BHe⁶⁺ at a bond length of 0.2: a lower bound from the local energy, built term by term

An electron moves around two fixed nuclei on the z axis: A, of charge 5, at z = −0.1, and B, of charge 2, at z = 0.1. The boron nucleus is A, not B. The electron's distances are a from A and b from B. E is the ground-state energy. In atomic units, without the constant Coulomb energy between A and B,
  H = −∇²/2 + V, with V = −5/a − 2/b.
A large variational calculation gives E ≈ −20.6120 (computed), and the continuum starts at 0. The task is to prove a lower bound without a basis set.

The configurations are |a − b| ≤ 0.2 ≤ a + b. Let c = (a² + b² − 0.04)/(2ab), the cosine of the angle between the directions to A and B. The lowest state is unique and has no nodes, so it is a function of a and b. With Δ = ∇²,
  |∇a|² = 1, |∇b|² = 1, ∇a·∇b = c, Δa = 2/a, Δb = 2/b.

The local energy of φ = exp(−S) is
  W = Hφ/φ = V + ΔS/2 − |∇S|²/2.
For any state ψ of this form, integration by parts gives ⟨ψ|H − W|ψ⟩ = ∫|∇ψ − ψ∇φ/φ|²/2 ≥ 0, so E ≥ inf W (Barta's inequality). Here S must be finite inside the region. It may have cusps, but no kink across a surface, which would add a delta function to W. W is concave in the coefficients of S, so optimizing them is a convex problem with one constraint for each configuration, and only a few constraints are active. Adding a multiple of f to S changes W at the rate Δf/2 − ∇S·∇f. It can raise the best bound by at most its coefficient times the sum of these rates, weighted by the active constraints' Lagrange multipliers. Limits are for ε → 0⁺. Where W diverges, the constraint is that its leading coefficient is not negative, and the rates are those of that coefficient. The rates use the printed coefficients. Multipliers and optimized values are only computed. The multipliers add up to 1, apart from those where W diverges, and negligible ones are left out. “Proved” means that W ≥ the bound, with its denominators cleared, was verified rigorously for all configurations by Bernstein subdivision. Proved bounds are rounded down, and the gaps and their percentages come from the bounds and E as printed.

Start with S = αa + βb, for which
  W = (α − 5)/a + (β − 2)/b − α²/2 − β²/2 − αβc.
With β = 2 and α = 5, E ≥ −24.5 is proved, which leaves a gap of 3.9 to the computed E.
At the optimum, the active constraints are:
  (1) a = 0.5, b = 0.7 (on the axis, on the side of A): W = −α²/2 − αβ − β²/2 + 2α + 10β/7 − 90/7, multiplier 1
  (2) a = 0.2 + ε, b = ε (at B): εW → β − 2, multiplier 5.6
  (3) a = ε, b = 0.2 + ε (at A): εW → α − 5, multiplier 5
Constraint (1) lies on a = b − 0.2, where
  W = (β − 2)/b − (α + β)²/2 + 5(α − 5)/(5b − 1).

Each new term comes from a scan of simple ones, with constants sized from the variational wave function. Every candidate in turn is added, with all the coefficients roughly optimized, and one is picked by how much of the gap it closes, with a penalty for a long Δf. The other candidates shown are sampled afterwards, favouring those that gain, but leaving out any that beat it or nearly tie. Pairs of the candidates shown are tried too, though some may be skipped. A pair is kept only if it looks clearly better than those tried that include the term picked and have no tiny coefficient. The search also tries dropping a term that it added earlier, or changing any constant in it. These tries are reported only when they are adopted.

Round 1. About 25 candidates are tried for a term γf, including these:
  f = (a − b)⁴, Δf = 8(a − b)³/a − 8(a − b)³/b + 24(1 − c)(a − b)².
  f = (a − b)²/(0.05 + (a − b)²), Δf = 8(1 − 135a² + 270ab − 135b² + 500a⁴ − 2000a³b + 3000a²b² − 2000ab³ + 500b⁴)/(5ab(1 + 20a² − 40ab + 20b²)³).
  f = 1/(a² + b²), Δf = −12/(a² + b²)² + 8a²/(a² + b²)³ + 8b²/(a² + b²)³ + 16abc/(a² + b²)³.
  f = b²/(0.1 + b), Δf = 6/(0.1 + b) − 6b/(0.1 + b)² + 2b²/(0.1 + b)³.
With all the coefficients optimized again:
  f | rates at (1), (2), (3) | weighted sum | best γ | bound
  (a − b)⁴ | −0.018, −0.032, −0.032 | −0.36 | −18 | −22.17
  (a − b)²/(0.05 + (a − b)²) | −1.4, −2.5, −2.5 | −28 | −0.14 | −22.23
  1/(a² + b²) | 34, 0, 0 | 34 | no gain (meaning under about 1% of what is left to gain)
  b²/(0.1 + b) | −5.5, 0, 0 | −5.5 | no gain
Keep (a − b)⁴, so that S = αa + βb + γ(a − b)⁴.
With γ = −20, β = 1.7 and α = 4.8, E ≥ −22.21 is proved, which leaves a gap of 1.6.
At the optimum, the active constraints are:
  (1) a = 0.126, b = 0.282 (on the side of A): multiplier 0.59
  (2) a = 0.283, b = 0.125 (on the side of B): multiplier 0.41

Round 2. About 25 candidates are tried for a term δf, including these:
  f = 1/(a² + b²).
  f = (a − b)²/(1/200 + (a − b)²), Δf = 16(1 − 675a² + 1350ab − 675b² + 5000a⁴ − 20000a³b + 30000a²b² − 20000ab³ + 5000b⁴)/(ab(1 + 200a² − 400ab + 200b²)³).
  f = (a − b)⁶, Δf = 12(a − b)⁵/a − 12(a − b)⁵/b + 60(1 − c)(a − b)⁴.
  f = (a − b)²/(0.05 + (a − b)²).
  f = a², Δf = 6. It makes ε²W → −2δ² at a = 1/ε + 0.2, b = 1/ε, so δ = 0.
  f = b²/(1 + b), Δf = 6/(1 + b) − 6b/(1 + b)² + 2b²/(1 + b)³.
  f = ln(0.1 + ab), Δf = 2a/(b(0.1 + ab)) + 2b/(a(0.1 + ab)) + 2c/(0.1 + ab) − a²/(0.1 + ab)² − b²/(0.1 + ab)² − 2abc/(0.1 + ab)².
With all the coefficients optimized again:
  f | rates at (1), (2) | weighted sum | best δ | bound
  1/(a² + b²) | 540, 560 | 550 | 0.00068 | −21.85
  (a − b)²/(1/200 + (a − b)²) | −12, −14 | −13 | −0.012 | −22.00
  (a − b)⁶ | 0.0019, 0.0010 | 0.0015 | 300 | −21.84
  (a − b)²/(0.05 + (a − b)²) | −11, −15 | −13 | −0.078 | −21.21
  b²/(1 + b) | −0.24, 1.2 | 0.35 | 0.25 | −22.11
  ln(0.1 + ab) | 3.6, 4.5 | 4.0 | 0.097 | −21.82
Keep (a − b)²/(0.05 + (a − b)²), so that S = αa + βb + γ(a − b)⁴ + δ(a − b)²/(0.05 + (a − b)²).
With δ = −0.078, γ = −13, β = 1.55 and α = 4.67, E ≥ −21.22 is proved, which leaves a gap of 0.61.
At the optimum, the active constraints are:
  (1) a = 0.134, b = 0.284 (on the side of A): multiplier 0.44
  (2) a = 0.202, b = 0.216 (on the side of A): multiplier 0.38
  (3) a = 0.293, b = 0.121 (on the side of B): multiplier 0.18

Round 3. About 20 candidates are tried for a term ηf, including these:
  f = ln(0.3 + ab), Δf = 2a/(b(0.3 + ab)) + 2b/(a(0.3 + ab)) + 2c/(0.3 + ab) − a²/(0.3 + ab)² − b²/(0.3 + ab)² − 2abc/(0.3 + ab)².
  f = a²/(1 + a), Δf = 6/(1 + a) − 6a/(1 + a)² + 2a²/(1 + a)³.
  f = (a − b)²/(0.01 + (a − b)²), Δf = 8(1 − 375a² + 750ab − 375b² + 2500a⁴ − 10000a³b + 15000a²b² − 10000ab³ + 2500b⁴)/(ab(1 + 100a² − 200ab + 100b²)³).
  f = (a − b)⁵, Δf = 10(a − b)⁴/a − 10(a − b)⁴/b + 40(1 − c)(a − b)³.
  f = 1/(a² + b²).
  f = b/(1 + a), Δf = 2/(b(1 + a)) − 2b/(a(1 + a)²) − 2c/(1 + a)² + 2b/(1 + a)³.
With all the coefficients optimized again:
  f | rates at (1), (2), (3) | weighted sum | best η | bound
  ln(0.3 + ab) | 2.2, 0.97, 3.2 | 1.9 | 0.19 | −20.87
  a²/(1 + a) | 1.0, 0.40, −0.55 | 0.49 | 0.39 | −21.06
  (a − b)²/(0.01 + (a − b)²) | −16, 84, −15 | 22 | 0.0032 | −21.17
  (a − b)⁵ | −0.0078, −0.000025, −0.0077 | −0.0048 | −21 | −21.17
  1/(a² + b²) | 500, 540, 520 | 520 | 0.00014 | −21.14
  b/(1 + a) | −2.1, 0.30, 1.8 | −0.49 | −0.42 | −21.01
Keep ln(0.3 + ab), so that S = αa + βb + γ(a − b)⁴ + δ(a − b)²/(0.05 + (a − b)²) + η ln(0.3 + ab).
With η = 0.2, δ = −0.067, γ = −12, β = 1.4 and α = 4.53, E ≥ −20.89 is proved, which leaves a gap of 0.28.
At the optimum, the active constraints are:
  (1) a = 0.515, b = 0.337 (on the side of B): multiplier 0.44
  (2) a = 0.088, b = 0.236 (on the side of A): multiplier 0.27
  (3) a = 0.149, b = 0.165 (on the side of A): multiplier 0.23
  (4) a = 0.251, b = 0.078 (on the side of B): multiplier 0.06

Round 4. Try other constants in the term (a − b)²/(0.05 + (a − b)²), written as (a − b)²/((a − b)² + k):
  k = 0.01: −21.430
  k = 0.02: −21.144
  k = 0.1: −20.824
  k = 0.3: −20.877
Keep k = 0.1, so that S = αa + βb + γ(a − b)⁴ + δ(a − b)²/(0.1 + (a − b)²) + η ln(0.3 + ab).
With η = 0.2, δ = −0.126, γ = −7.3, β = 1.405 and α = 4.508, E ≥ −20.83 is proved, which leaves a gap of 0.22.
At the optimum, the active constraints are:
  (1) a = 0.513, b = 0.313 (on the axis, on the side of B): multiplier 0.42
  (2) a = 0.1, b = 0.225 (on the side of A): multiplier 0.31
  (3) a = 0.135, b = 0.186 (on the side of A): multiplier 0.22
  (4) a = 0.267, b = 0.075 (on the side of B): multiplier 0.05

Round 5. About 20 candidates are tried for a term ζf, including these:
  f = a/(a + b), Δf = 2/(a(a + b)) − 2(2 + c)/(a + b)² − 2a/(b(a + b)²) + 4a(1 + c)/(a + b)³.
  f = (a − b)⁶.
  f = b²/(0.3 + b), Δf = 6/(0.3 + b) − 6b/(0.3 + b)² + 2b²/(0.3 + b)³.
  f = ln(0.1 + ab).
  f = (a − b)⁵.
  f = a²/(0.1 + a), Δf = 6/(0.1 + a) − 6a/(0.1 + a)² + 2a²/(0.1 + a)³.
  f = 1/(a² + b²).
With all the coefficients optimized again:
  f | rates at (1), (2), (3), (4) | weighted sum | best ζ | bound
  a/(a + b) | 1.0, 3.4, −1.4, −9.4 | 0.70 | no gain
  (a − b)⁶ | −0.0024, 0.0033, 0.00015, −0.012 | −0.00055 | −14 | −20.821
  b²/(0.3 + b) | −1.9, 1.3, 2.5, 4.4 | 0.38 | 0.042 | −20.812
  ln(0.1 + ab) | −12.4, 10.2, 6.40, 19.1 | 0.32 | no gain
  (a − b)⁵ | −0.010, −0.017, −0.0020, −0.055 | −0.013 | −11 | −20.753
  a²/(0.1 + a) | −4.16, 4.64, 2.66, −1.85 | 0.18 | 0.13 | −20.804
  1/(a² + b²) | 91, 550, 470, 670 | 350 | 0.000046 | −20.809
Keep (a − b)⁵, so that S = αa + βb + γ(a − b)⁴ + δ(a − b)²/(0.1 + (a − b)²) + η ln(0.3 + ab) + ζ(a − b)⁵.
With ζ = −10, η = 0.2, δ = −0.119, γ = −8, β = 1.398 and α = 4.505, E ≥ −20.757 is proved, which leaves a gap of 0.15.

In all, S = 4.505a + 1.398b − 8(a − b)⁴ − 0.119(a − b)²/(0.1 + (a − b)²) + 0.2 ln(0.3 + ab) − 10(a − b)⁵
gives E ≥ −20.757. The gap is 3.7% of the first one, and 0.70% of the binding energy. Optimized, all the terms give −20.753, and leaving out one that was added earlier would give:
  without (a − b)⁴: −21.24
  without (a − b)²/(0.1 + (a − b)²): −21.79
  without ln(0.3 + ab): −21.08